Casimir inequalities for a spin-(½, 3/2, ½, 1) Heisenberg strip with four sites, one pentagon and one pendant spin per cell

Each cell n ∈ ℤ has spins aₙ, bₙ, cₙ and dₙ of lengths ½, 3/2, ½ and 1 (ħ = 1), and

H = Σₙ [aₙ·bₙ + aₙ·aₙ₊₁ + bₙ·cₙ + bₙ·dₙ + dₙ·bₙ₊₁].

Bound the ground-state energy per cell, e, in exact rationals by adding angular momenta.

Bounds and percentage ranges are rounded outwards (lower ends down, upper ends up), but a fraction's decimal after ≈ is rounded to the nearest. The gap and percentages come from the printed bounds.

Averaged over n, let x = ⟨aₙ·bₙ⟩, y = ⟨aₙ·aₙ₊₁⟩, z = ⟨bₙ·cₙ⟩ and u = ⟨bₙ·dₙ + dₙ·bₙ₊₁⟩/2, so that e = x + y + z + 2u. A block here is two groups of spins, with one coupling inside each and one between them. The pairs in a group of total length A add up to [A(A + 1) − Σs(s + 1)]/2, and groups of lengths A ≥ B have a scalar product in [−B(A + 1), AB]. A block's lowest level, averaged over its images under the lattice's symmetries, is a linear inequality on the means, and a linear program combines these.

Single bonds give x ≥ −5/4, y ≥ −3/4, z ≥ −5/4 and u ≥ −5/2, so e ≥ −5/4 − 3/4 − 5/4 − 5 = −33/4 = −8.25.

Blocks of three spins:
- a₁·(b₁ + a₂) ≥ −½×(2 + 1), so x + y ≥ −3/2 (the last optimum had −2).
- d₁·(b₁ + b₂) ≥ −1×(3 + 1), so u ≥ −2 (was −5/2).
Then e = (x + y) + z + 2u ≥ −3/2 − 5/4 − 4 = −27/4 = −6.75. An optimal point is x = −5/4, y = −1/4, z = −5/4, u = −2. Such blocks of four gain nothing in x, y, z and u alone.

Blocks of up to five spins:
- a₂·(a₁ + b₂ + a₃) ≥ −½×(5/2 + 1), so x + 2y ≥ −7/4.
- b₂·(d₁ + a₂ + c₂ + d₂) ≥ −3/2×(3 + 1), so x + z + 2u ≥ −6 (was −13/2).
Then e = (1/2)(x + 2y) + (1/2)(x + z + 2u) + (1/2)z + u ≥ −7/8 − 3 − 5/8 − 2 = −13/2 = −6.5. An optimal point is x = −3/4, y = −1/2, z = −5/4, u = −2. Such blocks of six gain nothing in x, y, z and u alone.

Bring in the uncoupled p = ⟨aₙ·dₙ + dₙ·aₙ₊₁⟩/2 and q = ⟨aₙ·cₙ⟩, which must cancel in the end:
- With a₂ + b₂ of length 1 or 2, 4 (a₂ + b₂)·(d₁ + c₂ + d₂) + 7 a₂·b₂ is at least −14 − 35/4 = −91/4 or −28 + 21/4 = −91/4, so 7x + 4z + 8u + 8p + 4q ≥ −91/4.
- a₂·(a₁ + a₃) ≥ −½×(1 + 1), so y ≥ −1/2.
- With a₁ + a₂ of length 0 or 1, −d₁·(a₁ + a₂) + a₁·a₂ is at least 0 − 3/4 = −3/4 or −1 + 1/4 = −3/4, so y − 2p ≥ −3/4.
- a₁·c₁ ≤ ½×½, so q ≤ 1/4.
Then e = (1/7)(7x + 4z + 8u + 8p + 4q) + (3/7)y + (4/7)(y − 2p) + (3/7)z + (6/7)u − (4/7)q ≥ −13/4 − 3/14 − 3/7 − 15/28 − 12/7 − 1/7 = −44/7 ≈ −6.2857. An optimal point is x = −15/28, y = −1/2, z = −5/4, u = −2, p = 1/8, q = 1/4.

Bring in the uncoupled r = ⟨cₙ·dₙ + dₙ·cₙ₊₁⟩/2 and t = ⟨dₙ·dₙ₊₁⟩, which must cancel in the end:
- With d₁ + a₂ + c₂ + d₂ of length 0, 1, 2 or 3, 2 b₂·(d₁ + a₂ + c₂ + d₂) + d₁·a₂ + d₁·c₂ + d₁·d₂ + a₂·c₂ + a₂·d₂ + c₂·d₂ is at least 0 − 11/4 = −11/4, −5 − 7/4 = −27/4, −9 + 1/4 = −35/4 or −12 + 13/4 = −35/4, so 2x + 2z + 4u + 2p + q + 2r + t ≥ −35/4.
- With d₁ + a₂ + d₂ of length ½, 3/2 or 5/2, −5 c₂·(d₁ + a₂ + d₂) + d₁·a₂ + d₁·d₂ + a₂·d₂ is at least −5/4 − 2 = −13/4, −15/4 − 1/2 = −17/4 or −25/4 + 2 = −17/4, so 2p − 5q − 10r + t ≥ −17/4.
- d₁·d₂ ≤ 1×1, so t ≤ 1.
Then e = (1/2)(2x + 2z + 4u + 2p + q + 2r + t) + (2/5)y + (3/5)(y − 2p) + (1/10)(2p − 5q − 10r + t) − (3/5)t ≥ −35/8 − 1/5 − 9/20 − 17/40 − 3/5 = −121/20 = −6.05. An optimal point is x = −69/100, y = −1/2, z = −43/50, u = −2, p = 1/8, q = 3/20, r = 19/40, t = 1.

All two-group blocks of up to six among nine consecutive spins (ordered a₁, b₁, c₁, d₁, a₂, …), with 23 unknowns, give e ≥ −6.0476 from 13 inequalities, a separate certificate that is not printed. The uncoupled p, q, r and t were picked with hindsight, by trying subsets of the means in this program's certificate.

From above, take products of blocks in which two groups at full length are coupled to their least total spin. The projection theorem gives the moments, and a bond between blocks has their product. Periods of 1 and 2 cells were searched.
- Single spins, repeated every cell: point a₁, c₁, d₁ up and b₁ down. Then x = −3/4, y = 1/4, z = −3/4 and u = −3/2, so e ≤ −17/4 = −4.25.
- Pairs, repeated every cell: couple b₁ with a₁ to total spin 1, pointing up, so that ⟨a₁·b₁⟩ = −5/4, ⟨bᶻ₁⟩ = 5/4 and ⟨aᶻ₁⟩ = −1/4; point c₁, d₁ down. Then x = −5/4, y = 1/16, z = −5/8 and u = −5/4, so e ≤ −69/16 = −4.3125.
- Up to five spins, repeated every two cells: couple b₁ with a₁ + c₁ (spin 1) to total spin ½, pointing up, so that, for example, ⟨a₁·b₁⟩ = −5/4, ⟨bᶻ₁⟩ = 5/6 and ⟨aᶻ₁⟩ = −1/6; couple d₁ + a₂ + c₂ + d₂ (spin 3) with b₂ to total spin 3/2, pointing down, so that, for example, ⟨a₂·b₂⟩ = −1, ⟨d₁·b₂⟩ = −2, ⟨aᶻ₂⟩ = −2/5, ⟨dᶻ₁⟩ = −4/5 and ⟨bᶻ₂⟩ = 9/10. Then x = (−5/4 − 1)/2 = −9/8, y = 1/15, z = (−5/4 − 1)/2 = −9/8 and u = (−2×2/3 − 2×2)/4 = −4/3, so e ≤ −97/20 = −4.85.

Numerically, locally translation-invariant density matrices on 9 spins certify e ≥ −5.812 (2 s for the best cluster tried), and a matrix-product state of bond dimension 32 certifies e ≤ −5.593 (1 s). The gap between the rational bounds −6.0476 (from all two-group blocks) and −97/20 is 1.20, about 21% of |e| ≈ 5.593. By the numerical bounds, the rational lower bound's own error is 19 to 38% of that gap.

The matrix-product state has x = −0.758, y = −0.157, z = −1.099, u = −1.790, p = 0.264, q = 0.186, r = 0.447 and t = 0.814 (uncertified). Its excess over −121/20, which includes its own error, is the sum of each inequality's slack times its multiplier:

inequality | slack | multiplier | product
2x + 2z + 4u + 2p + q + 2r + t ≥ −35/4 | 0.298 | 1/2 | 0.149
y ≥ −1/2 | 0.343 | 2/5 | 0.137
y − 2p ≥ −3/4 | 0.065 | 3/5 | 0.039
2p − 5q − 10r + t ≥ −17/4 | 0.192 | 1/10 | 0.019
t ≤ 1 | 0.186 | 3/5 | 0.112

These products, from the rounded means, add up to 0.456.

With coupling J on the u bonds, e = x + y + z + 2Ju. Leaving out the uncoupled pairs, the inequalities above give:

J | optimal x, y, z, u | e ≥
0 to 1/2 | −5/4, −1/4, −5/4, −7/4 | −11/4 − (7/2)J
1/2 to 4 | −3/4, −1/2, −5/4, −2 | −5/2 − 4J